Raising a lower bound with cutting planes, one fixed square at a time: one C–C σ bond and one lone pair of ethanethiol with its C1–C2 bond stretched to 2.55 Å

Ethanethiol (C₂H₆S, SMILES CCS, with its heavy atoms numbered from the left), with its C1–C2 bond stretched from 1.52 to 2.55 Å. We keep 4 electrons in 3 atom-centred combinations of RHF/cc-pVDZ orbitals, and freeze the other 30. They are 1 = sp(C1→C2), 2 = sp(C2→C1), 3 = p(S).

Let a_p and b_p remove an up and a down electron from orbital p, and E_pq = a_p†a_q + b_p†b_q. Then H = Σ h_pq E_pq + ½ Σ (pq|rs) (E_pq E_rs − δ_qr E_ps) is defined by these rounded integrals, with h_pq = h_qp and (pq|rs) = (qp|rs) = (rs|pq). Any others are set to zero. That can drop small repulsion integrals, apart from their mean field, which we add to h. With that and the rounding, this H is only a model of the active space. Energies are in millihartree.
h11 = −1002, h22 = −1222, h33 = −1231, h12 = −98, h23 = −55
(11|11) = 600, (11|22) = 290, (11|33) = 158, (22|22) = 619, (22|33) = 246, (33|33) = 470
(12|12) = 9, (23|23) = 2
(11|12) = −10, (11|13) = 5, (11|23) = −3, (22|12) = −10, (22|13) = 2, (22|23) = −5, (33|12) = −2

E₀ is the lowest energy of this finite-basis H for 4 electrons with total spin 0. ⟨H⟩ is linear in the moments γ_pq = ⟨E_pq⟩ and Γ(pq|rs) = ⟨E_pq E_rs⟩ − δ_qr γ_ps, the spin-free one- and two-electron reduced density matrices (RDMs). As H is real, we can take the state to be real, with γ_pq = γ_qp and Γ(pq|rs) = Γ(rs|pq) = Γ(qp|sr). Minimizing ⟨H⟩ over all values of the moments that meet a chosen set of necessary conditions is a semidefinite program, and gives a lower bound (the variational 2-RDM method, or bootstrap).

Our operators are the excitations E_pq, the triplet excitations M_pq = √6 b_p†a_q, the singlet pairs S_pq = b_q a_p + b_p a_q, the triplet pairs T_pq = √6 a_q a_p, the hole pairs S† and T†, and c_p = √2 a_p and c†. The square roots only clear fractions. Averaging a state over all directions of its spin leaves γ and Γ unchanged, so we always do so, for trial states too. Then γ and Γ determine the averages of our operators' products. Normal ordering gives
⟨E_pq†E_rs⟩ = δ_pr γ_qs + Γ(qp|rs)
⟨M_pq†M_rs⟩ = 3δ_pr γ_qs − Γ(qp|rs) − 2Γ(qs|rp)
⟨S_pq†S_rs⟩ = Γ(pr|qs) + Γ(ps|qr)
⟨T_pq†T_rs⟩ = Γ(pr|qs) − Γ(ps|qr)
⟨c_p†c_q⟩ = γ_pq
For holes, replace γ_pq by 2δ_pq − γ_pq, and add 2δ_pq w_rs + 2δ_rs w_pq − δ_ps w_rq − δ_rq w_ps to each Γ(pq|rs), where w = δ − γ.

The N-representability conditions that we impose are:
- Sum rules, two for the number of electrons and one for the total spin: R = Σ γ_pp − 4, R_pq = Σ_r Γ(pq|rr) − 3γ_pq and V_pq = Σ_r Γ(pr|rq) are zero.
- Box bounds: 0 ≤ γ_pp ≤ 2, 0 ≤ Γ(pp|qq) ≤ 4, and any other γ is within ±1 and Γ within ±2.
- ⟨A†A⟩ ≥ 0 for each single operator A above.
- The square O†O has ⟨O†O⟩ ≥ 0 for every real combination O of the operators in a chosen basis, so that their moment matrix ⟨A†B⟩ is positive semidefinite. It has a block for each type of operator, and the constant 1 counts as type E. Complete blocks give the P (S, T), Q (S†, T†) and G (E, M) conditions. With only two holes, Q alone would already be exact.

This H is small enough to diagonalize, so we do that first. To make a trial state, we take the main kets of the exact lowest state, and optimize and round their amplitudes. This trial state, which we don't normalize, gives an upper bound. In its kets, pq creates the singlet pair a_p†b_q† + a_q†b_p†, and pp creates a_p†b_p†.
ψ = 100|12 33⟩ + 55|22 33⟩ + 49|11 33⟩ − 20|13 22⟩ + 12|11 23⟩
Its energy is U ≈ −3240.476, and its correlation energy, counted from the determinant of its most occupied natural orbitals, is 49. The orbitals hold 0.99, 1.05 and 1.96 electrons. By the gap we mean U minus the lower bound, and by a gain or loss a rise or fall of the lower bound. We also solve with complete blocks beforehand, and use that bound and E₀ to judge our progress and decide when to stop.

We start with an empty basis. The bound is then −3543.

Instead of enlarging the basis, we now add cutting planes: single conditions ⟨O†O⟩ ≥ 0, in which O has up to 4 terms with fixed coefficients. The problem is then a linear program. The most violated cut on a few operators is the lowest eigenvector of their moment matrix at the minimizer. We also try 1 − θ times that matrix plus θ times the trial state's, which favours an O that nearly annihilates ψ. The eigenvectors are scaled and rounded to integers.

If the square averages to −v at the minimizer and to s in ψ, then moving the minimizer a fraction v/(v + s) of the way to ψ satisfies the cut. So its gain has the ceiling gap × v/(v + s). At each step we search all the operators, in the basis or not, for small sets that give a violated cut, and shortlist up to ten by cheap estimates that use ψ. We make their cuts for θ = 0, 0.5, 0.8 and 0.95, and discard any that the minimizer satisfies. We try the rest by solving again, and keep the best. Those that we show or work through are picked afterwards: the winner, and a random sample that favours cuts from the same set. Choices are made before rounding, and ties or very near ties are broken arbitrarily. Gains, losses and computed bounds follow from the rounded gaps, so a very small gain or loss shows as zero. Moments, matrix entries, weights and other diagnostics are each rounded from unrounded values, so they can disagree in the last digits, or show as zero when small. Numbers are computed in floating point unless they are called proved. Proved bounds are rounded outwards, and the windows between them come from the printed numbers, as do percentages. By the minimizer we mean the optimal moments, taken near their analytic centre if they aren't unique.

The dual solution is a certificate: it writes ⟨H⟩ as the bound plus nonnegative terms, such as weighted squares. A term's slack is its value in ψ, so the slacks add up to the gap and show where the bound, or ψ, falls short. In a tight certificate, an operator's square can therefore have a large weight only if the operator nearly annihilates ψ. A certificate's split into squares isn't unique, so squares that we quote in different places can come from different splits.

Step 1. The gap is 303. We try 10 cuts, and show 7.
The minimizer has γ23 = 1 (0.20 in ψ; coefficient −110 in ⟨H⟩, counting every term with this moment). For A = c3† and B = c2†,
⟨A†A⟩ = 2 − γ33 = 0
⟨A†B⟩ = −γ23 = −1, ⟨B†B⟩ = 2 − γ22 = 1
In ψ, these entries are 0.041; −0.1952, 0.946.
θ | O | ⟨O†O⟩ | in ψ | ceiling | gain
0 | 2A + B | −3.0 | 0.33 | 273 | 90
0.8 | 3A + B | −5.0 | 0.14 | 295 | 101
0.95 | 4A + B | −7.0 | 0.04 | 301 | 106
0.8 | 3 E32 − 1 | −5.0 | 0.30 | 286 | 101
0.5 | E22 − E23 | −4.0 | 1.6 | 216 | 20
0.95 | M31 − M32 + M33 | −32 | 0.1 | 302 | 40
0.5 | S13† + S23† | −4.0 | 0.01 | 302 | 16
We keep the square of 4 c3† + c2†. To see why c3† and c2† go together, note that c3†|13 22⟩ = c2†|12 33⟩. These kets have amplitudes −20 and 100 in ψ, so they cancel in c3† + 0.2 c2†. Its square averages to 0.00080 in ψ, against 0.041 for c3† alone.

Step 2. The gap is 196.5. We try 12 cuts, and show 6.
The minimizer has Γ(13|32) = −2 (−0.82 in ψ; coefficient 0 in ⟨H⟩). For A = M21 and B = M33,
⟨A†A⟩ = 3γ11 − 2Γ(11|22) − Γ(12|21) = 0
⟨A†B⟩ = −Γ(12|33) − 2Γ(13|32) = 3, ⟨B†B⟩ = 3γ33 − 3Γ(33|33) = 0
In ψ, these entries are 0.576; 0.054, 0.123.
θ | O | ⟨O†O⟩ | in ψ | ceiling | gain
0 | A − B | −6.0 | 0.59 | 179 | 16.0
0.95 | 2B − A | −12 | 0.9 | 183 | 16.0
0 | E22 − E23 − E32 − E33 | −18 | 2.3 | 174 | 18.9
0.5 | 2 M31 − M11 | −21 | 1.4 | 184 | 17.5
0 | M31 − M32 + M33 | −33 | 0.1 | 196 | 37.2
0.5 | S13† + S23† | −4.0 | 0.01 | 196 | 16.0
We keep the square of M31 − M32 + M33. Since M32 puts an electron into the nearly full p(S), it nearly annihilates ψ, and its square averages to only 0.091 there.

Step 3. The gap is 159.3. We try 10 cuts, and show 6.
Terms with most slack, taking at most one from each block: 218(1 − γ12) has 43; the square of S11† with weight 68 has 31.
The minimizer has Γ(12|12) = −2 (0.20 in ψ; coefficient 9 in ⟨H⟩). For A = S11, B = S22 and C = S12,
⟨A†A⟩ = 2Γ(11|11) = 0
⟨A†B⟩ = 2Γ(12|12) = −4, ⟨B†B⟩ = 2Γ(22|22) = 0
⟨A†C⟩ = 2Γ(11|12) = 2, ⟨B†C⟩ = 2Γ(12|22) = 2, ⟨C†C⟩ = Γ(11|22) + Γ(12|21) = 2
In ψ, these entries are 0.41; 0.41, 0.58; 0.78, 0.87, 1.55.
θ | O | ⟨O†O⟩ | in ψ | ceiling | gain
0 | 2A + 2B − C | −46 | 2.2 | 152 | 25.9
0.8 | A − C + B | −14 | 0.1 | 158 | 28.5
0 | 2 E32 − E12 | −6.0 | 0.92 | 138 | 9.4
0.5 | M21 − M31 | −10 | 0.9 | 146 | 7.0
0.8 | S11 + S22 | −8.0 | 1.8 | 130 | 18.0
0.5 | S11† + S22† | −8.0 | 1.6 | 133 | 18.0
We keep the square of S11 − S12 + S22. Note that S22|22 33⟩ = S12|12 33⟩. These kets have amplitudes 55 and 100 in ψ, so they cancel in S22 − 0.55 S12. Its square averages to 0.093 in ψ, against 0.58 for S22 alone.

Step 4. The gap is 130.8. We try 16 cuts, and show 7.
The minimizer has Γ(12|23) = 2 (0.26 in ψ; coefficient 0 in ⟨H⟩). For A = E32 and B = E12,
⟨A†A⟩ = γ22 + Γ(23|32) = 0
⟨A†B⟩ = Γ(12|23) = 2, ⟨B†B⟩ = γ22 + Γ(12|21) = 2
In ψ, these entries are 0.0519; 0.26401, 1.767.
θ | O | ⟨O†O⟩ | in ψ | ceiling | gain
0 | 2A − B | −6.0 | 0.92 | 113 | 9.4
0.8 | 3A − B | −10 | 0.6 | 123 | 10.5
0.95 | 5A − B | −18 | 0.4 | 128 | 11.4
0.8 | 3 E31 + E21 | −10 | 0.3 | 127 | 6.7
0.95 | 3 M12 − M13 | −31 | 7.2 | 106 | 6.9
0.8 | M21 − M31 | −10 | 0.9 | 120 | 7.0
0 | 2 S22 − S23 + S33 | −25 | 5.2 | 108 | 5.7
We keep the square of 5 E32 − E12. Note that E32|11 23⟩ = E12|12 33⟩. These kets have amplitudes 12 and 100 in ψ, so they cancel in E32 − 0.12 E12. Its square averages to 0.014 in ψ, against 0.052 for E32 alone.

Step 5. The gap is 119.4. We try 16 cuts, and show 5.
Terms with most slack: 209(1 − γ12) has 41; the square of S11† with weight 69 has 32.
The minimizer has Γ(11|23) = −1.62 (0.24 in ψ; coefficient −6 in ⟨H⟩) and Γ(12|31) = −2 (−0.35 in ψ; coefficient 0 in ⟨H⟩). For A = M21 and B = M31,
⟨A†A⟩ = 3γ11 − 2Γ(11|22) − Γ(12|21) = 0
⟨A†B⟩ = −2Γ(11|23) − Γ(12|31) = 5.25, ⟨B†B⟩ = 3γ11 − 2Γ(11|33) − Γ(13|31) = 0
In ψ, these entries are 0.58; −0.13, 0.033.
θ | O | ⟨O†O⟩ | in ψ | ceiling | gain
0 | A − B | −10 | 0.9 | 110 | 7.0
0.95 | 3B − A | −31 | 1.7 | 113 | 7.0
0.5 | 2 S22 − S23 + S33 | −23 | 5.2 | 97 | 4.7
0 | S12† + S13† | −5.5 | 1.0 | 101 | 5.5
0 | S22† − S23† + S33† | −15 | 0.6 | 115 | 7.5
We keep the square of S22† − S23† + S33†. Since S33† puts an electron into the nearly full p(S), it nearly annihilates ψ, and its square averages to about 0 there.

Step 6. The gap is 111.9. We try 14 cuts, and show 7.
The minimizer has Γ(12|31) = −2 (−0.35 in ψ; coefficient 0 in ⟨H⟩). For A = E31 and B = E21,
⟨A†A⟩ = γ11 + Γ(13|31) = 0
⟨A†B⟩ = Γ(12|31) = −2, ⟨B†B⟩ = γ11 + Γ(12|21) = 2
In ψ, these entries are 0.07; −0.346, 1.70.
θ | O | ⟨O†O⟩ | in ψ | ceiling | gain
0 | 2A + B | −6.0 | 0.60 | 102 | 3.0
0.8 | 3A + B | −10 | 0.3 | 109 | 3.3
0.95 | 4A + B | −14 | 0.1 | 111 | 3.5
0.95 | 5 M32 − 2 M11 + M23 | −172 | 3.6 | 110 | 3.3
0.5 | 2 M12 − M13 | −19 | 4.2 | 92 | 3.2
0.8 | M21 − M31 | −10 | 0.9 | 103 | 3.5
0.8 | 2 S13† + S12† | −13 | 0.5 | 108 | 3.2
We keep the square of 4 E31 + E21. Note that E31|13 22⟩ = E21|12 33⟩. These kets have amplitudes −20 and 100 in ψ, so they cancel in E31 + 0.2 E21. Its square averages to 0.00080 in ψ, against 0.071 for E31 alone.

Step 7. The gap is 108.4. We try 13 cuts, and show 8.
The minimizer has γ13 = −0.73 (−0.17 in ψ; coefficient 0 in ⟨H⟩) and Γ(11|13) = 0.22 (−0.09 in ψ; coefficient 10 in ⟨H⟩). For A = S11† and B = S13†,
⟨A†A⟩ = 4 − 4γ11 + 2Γ(11|11) = 0
⟨A†B⟩ = −2γ13 + 2Γ(11|13) = 1.90, ⟨B†B⟩ = 2 − γ11 − γ33 + Γ(11|33) + Γ(13|31) = 0
In ψ, these entries are 0.456; 0.166, 0.06.
θ | O | ⟨O†O⟩ | in ψ | ceiling | gain
0 | A − B | −3.8 | 0.18 | 103 | 0.0
0.8 | 3B − 2A | −23 | 0.4 | 107 | 0.0
0.95 | 2B − A | −7.6 | 0.03 | 108 | 0.0
0.5 | M12 + M21 | −3.0 | 0.13 | 104 | 1.3
0.95 | 2 M32 − M12 | −15 | 0.1 | 108 | 1.2
0.5 | S11 − S22 | −2.0 | 0.17 | 100 | 0.8
0 | S11† − S22† | −2.0 | 0.01 | 108 | 12.0
0 | 2 c1† − 2 c3† + c2† | −4.4 | 1.3 | 84 | 1.1
We keep the square of S11† − S22†. Note that S22†|11 33⟩ = S11†|22 33⟩. These kets have amplitudes 49 and 55 in ψ, so they cancel in S22† − 0.89 S11†. Its square averages to less than 0.0001 in ψ, against 0.36 for S22† alone.

Step 8. The gap is 96.4. We try 15 cuts, and show 5.
The minimizer has γ33 = 1.53 (1.96 in ψ) and Γ(12|33) = 2 (1.59 in ψ; coefficient −4 in ⟨H⟩). For A = M13 and B = M23,
⟨A†A⟩ = 3γ33 − 2Γ(11|33) − Γ(13|31) = 1.60
⟨A†B⟩ = −2Γ(12|33) − Γ(13|32) = −3.15, ⟨B†B⟩ = 3γ33 − 2Γ(22|33) − Γ(23|32) = 1.60
In ψ, these entries are 2.947; −2.353, 2.806.
θ | O | ⟨O†O⟩ | in ψ | ceiling | gain
0 | A + B | −3.1 | 1.0 | 73 | 41.0
0.5 | 2 E32 − 1 | −1.1 | 0.43 | 69 | 15.8
0.5 | M11 − M31 − M32 | −7.0 | 1.1 | 83 | 0.3
0.5 | 3 T12 − 2 T13 | −17 | 5.4 | 73 | 15.8
0.8 | T13 − T23 | −1.1 | 1.1 | 48 | 11.8
We keep the square of M13 + M23.

Step 9. The gap is 55.4. We try 9 cuts, and show 5.
The minimizer has Γ(13|32) = −0.5 (−0.82 in ψ; coefficient 0 in ⟨H⟩). For A = M21 and B = M33,
⟨A†A⟩ = 3γ11 − 2Γ(11|22) − Γ(12|21) = 0
⟨A†B⟩ = −Γ(12|33) − 2Γ(13|32) = −0.75, ⟨B†B⟩ = 3γ33 − 3Γ(33|33) = 0
In ψ, these entries are 0.58; 0.054, 0.12.
θ | O | ⟨O†O⟩ | in ψ | ceiling | gain
0 | A + B | −1.5 | 0.81 | 36 | 5.9
0.8 | 3B + A | −4.5 | 2.0 | 38 | 3.4
0.8 | 3 M33 + M12 | −4.5 | 2.2 | 37 | 3.2
0 | M31 + M32 | −1.5 | 0.23 | 48 | 5.9
0 | S13† − S23† | −1.0 | 0.15 | 48 | 5.9
We keep the square of M21 + M33.

Step 10. The gap is 49.5. We try 14 cuts, and show 6.
The minimizer has Γ(12|31) = −0.93 (−0.35 in ψ; coefficient 0 in ⟨H⟩) and Γ(11|23) = 0.47 (0.24 in ψ; coefficient −6 in ⟨H⟩). For A = T12 and B = T13,
⟨A†A⟩ = Γ(11|22) − Γ(12|21) = 0.545
⟨A†B⟩ = Γ(11|23) − Γ(12|31) = 1.398, ⟨B†B⟩ = Γ(11|33) − Γ(13|31) = 2.45
In ψ, these entries are 0.123; 0.586, 2.84.
θ | O | ⟨O†O⟩ | in ψ | ceiling | gain
0 | 2A − B | −1.0 | 1.0 | 24.8 | 6.4
0.5 | 3A − B | −1.0 | 0.43 | 35 | 6.9
0.8 | 7A − 2B | −2.6 | 1.0 | 36 | 3.7
0 | 2 M21 + M33 | −0.55 | 2.6 | 8.6 | 1.3
0.5 | 3 S23† − S13† | −0.73 | 0.47 | 30 | 1.9
0.5 | 3 c3† + c2† | −0.34 | 0.14 | 35 | 6.9
We keep the square of 3 T12 − T13.

Step 11. The gap is 42.6. We try 10 cuts, and show 5.
Terms with most slack: the square of M13 + M23 with weight 12 has 13; the square of M21 + M33 with weight 12 has 10; the square of S11† with weight 19 has 9.
The minimizer has Γ(13|31) = −0.64 (−0.92 in ψ; coefficient 0 in ⟨H⟩) and γ12 = 0.73 (0.80 in ψ; coefficient −196 in ⟨H⟩). For A = M31 and B = M32,
⟨A†A⟩ = 3γ11 − 2Γ(11|33) − Γ(13|31) = 0
⟨A†B⟩ = 3γ12 − 2Γ(12|33) − Γ(13|32) = −0.273, ⟨B†B⟩ = 3γ22 − 2Γ(22|33) − Γ(23|32) = 0.545
In ψ, these entries are 0.033; 0.054, 0.09.
θ | O | ⟨O†O⟩ | in ψ | ceiling | gain
0 | 2A + B | −0.55 | 0.44 | 23.7 | 4.0
0.5 | 3A + B | −1.1 | 0.71 | 25.9 | 3.0
0 | 2 M21 + M33 | −0.55 | 2.6 | 7.4 | 1.3
0.5 | 3 S23† − S13† | −0.73 | 0.47 | 25.9 | 3.0
0 | 2 T12 − T13 | −0.27 | 1.0 | 9.1 | 1.0
We keep the square of 2 M31 + M32.

Steps 12 to 20, showing only what we keep:
step | gap | θ | O | ⟨O†O⟩ | in ψ | ceiling | gain
12 | 38.6 | 0.5 | 5 T12 − 2 T13 | −1.8 | 2.7 | 15.4 | 2.3
13 | 36.3 | 0.8 | 3 T12 − T23 | −11 | 1.0 | 33 | 1.2
14 | 35.1 | 0.5 | 3 E32 − E12 | −0.91 | 0.65 | 20.5 | 1.0
15 | 34.1 | 0 | S22† + S33† | −1.2 | 0.36 | 26.2 | 0.3
16 | 33.8 | 0.5 | S11† + S12† + S22† | −1.6 | <0.01 | 34 | 20.9
17 | 12.91 | 0.95 | 5 S22† − 4 S11† | −5.1 | 0.09 | 12.7 | 5.58
18 | 7.33 | 0 | 2 M31 − M32 | −0.33 | 0.004 | 7.2 | 1.27
19 | 6.06 | 0.8 | 5 T12 − T13 | −0.72 | 0.060 | 5.6 | 1.45
20 | 4.61 | 0.8 | 3 M31 − 2 M32 | −0.14 | 0.004 | 4.5 | 0.87

With 20 cuts, the bound is −3244.22 and the gap is 3.74. We stop here to keep the program small. These are the cuts' weights in the final certificate, and what each is now worth:
step | gain when added | weight now | loss if removed now
1 | 106 | 2.7 | 0.16
2 | 37.2 | 1.7 | 41.1
3 | 28.5 | 0 | 0.00
4 | 11.4 | 0.60 | 0.31
5 | 7.5 | 0 | 0.00
6 | 3.5 | 0.50 | 3.55
7 | 12.0 | 24 | 6.53
8 | 41.0 | 2.1 | 0.33
9 | 5.9 | 0 | 0.00
10 | 6.9 | 0 | 0.00
11 | 4.0 | 0 | 0.00
12 | 2.3 | 0 | 0.00
13 | 1.2 | 0.11 | 1.06
14 | 1.0 | 0 | 0.00
15 | 0.3 | 0.50 | 0.20
16 | 20.9 | 53 | 30.1
17 | 5.58 | 1.3 | 6.76
18 | 1.27 | 0.56 | 0.02
19 | 1.45 | 3.2 | 2.32
20 | 0.87 | 6.2 | 0.87
Putting the cuts' terms into the basis instead (23 more operators), so that the solver can choose the coefficients, leaves a gap of 0.118.

Completing every block, which gives all of P, Q and G, would leave a gap of 0.113. Adding the T1 and T2 conditions as well, ⟨O†O + OO†⟩ ≥ 0 for every cubic O, would leave 0.113.

For a proof in whole numbers, we take the conditions that we chose, and leave out operators or split blocks wherever that loses little. We then search for whole numbers near their sum-of-squares certificate for 40⟨H⟩, by lattice reduction and simulated annealing, having found nothing good enough for 2⟨H⟩, 4⟨H⟩, 10⟨H⟩ or 20⟨H⟩.

Single squares, with |O|² = O†O: 24|5 E32 − E12|² + 20|4 E31 + E21|² + 67|M31 − M32 + M33|² + 80|M13 + M23|² + 255|3 M31 − 2 M32|² + 188|S33†|² + 44|S23†|² + 983|S11† − S22†|² + 20|S22† + S33†|² + 2113|S11† + S12† + S22†|² + 52|5 S22† − 4 S11†|² + 4|3 T12 − T23|² + 125|5 T12 − T13|² + 121|4 c3† + c2†|²
Sum rules: −21764 R + 2639 R11 − 6218 R12 + 136 R13 + 3686 R22 + 1010 R23 + 8440 R33 + 1502 V11 − 3034 V12 + 264 V13 − 138 V22 − 1410 V23 + 745 V33
Subtract the averages of all these from 40⟨H⟩. For example, these coefficients of 40⟨H⟩ split as follows:
γ12: −7840 = −26486 (single squares) + 18654 (sum rules) − 8 (remainder)
γ23: −4400 = −1370 (single squares) − 3030 (sum rules)
Γ(11|12): −800 = 8452 (single squares) − 9252 (sum rules)
Γ(12|21): 360 = −1004 (single squares) + 1364 (sum rules)
Γ(12|22): −800 = 8452 (single squares) − 9252 (sum rules)
The remainder is −129692 − 8γ12 + 6γ13 − γ22 − 25γ33 + 3Γ(11|11) + Γ(11|22) − 10Γ(12|33) + 2Γ(13|33) − 2Γ(23|33), which by the box bounds is at least −129786.
So E₀ ≥ −129786/40. The computed bound was −3244.22, so this shorter proof gives up 0.43.

With the trial state, we have proved −3244.65 ≤ E₀ ≤ −3240.47, a window of 4.18, or 8.5% of ψ's correlation energy. Our earlier diagonalization gave E₀ ≈ −3240.59, so the lower bound is off by 4.06 and the upper by 0.12.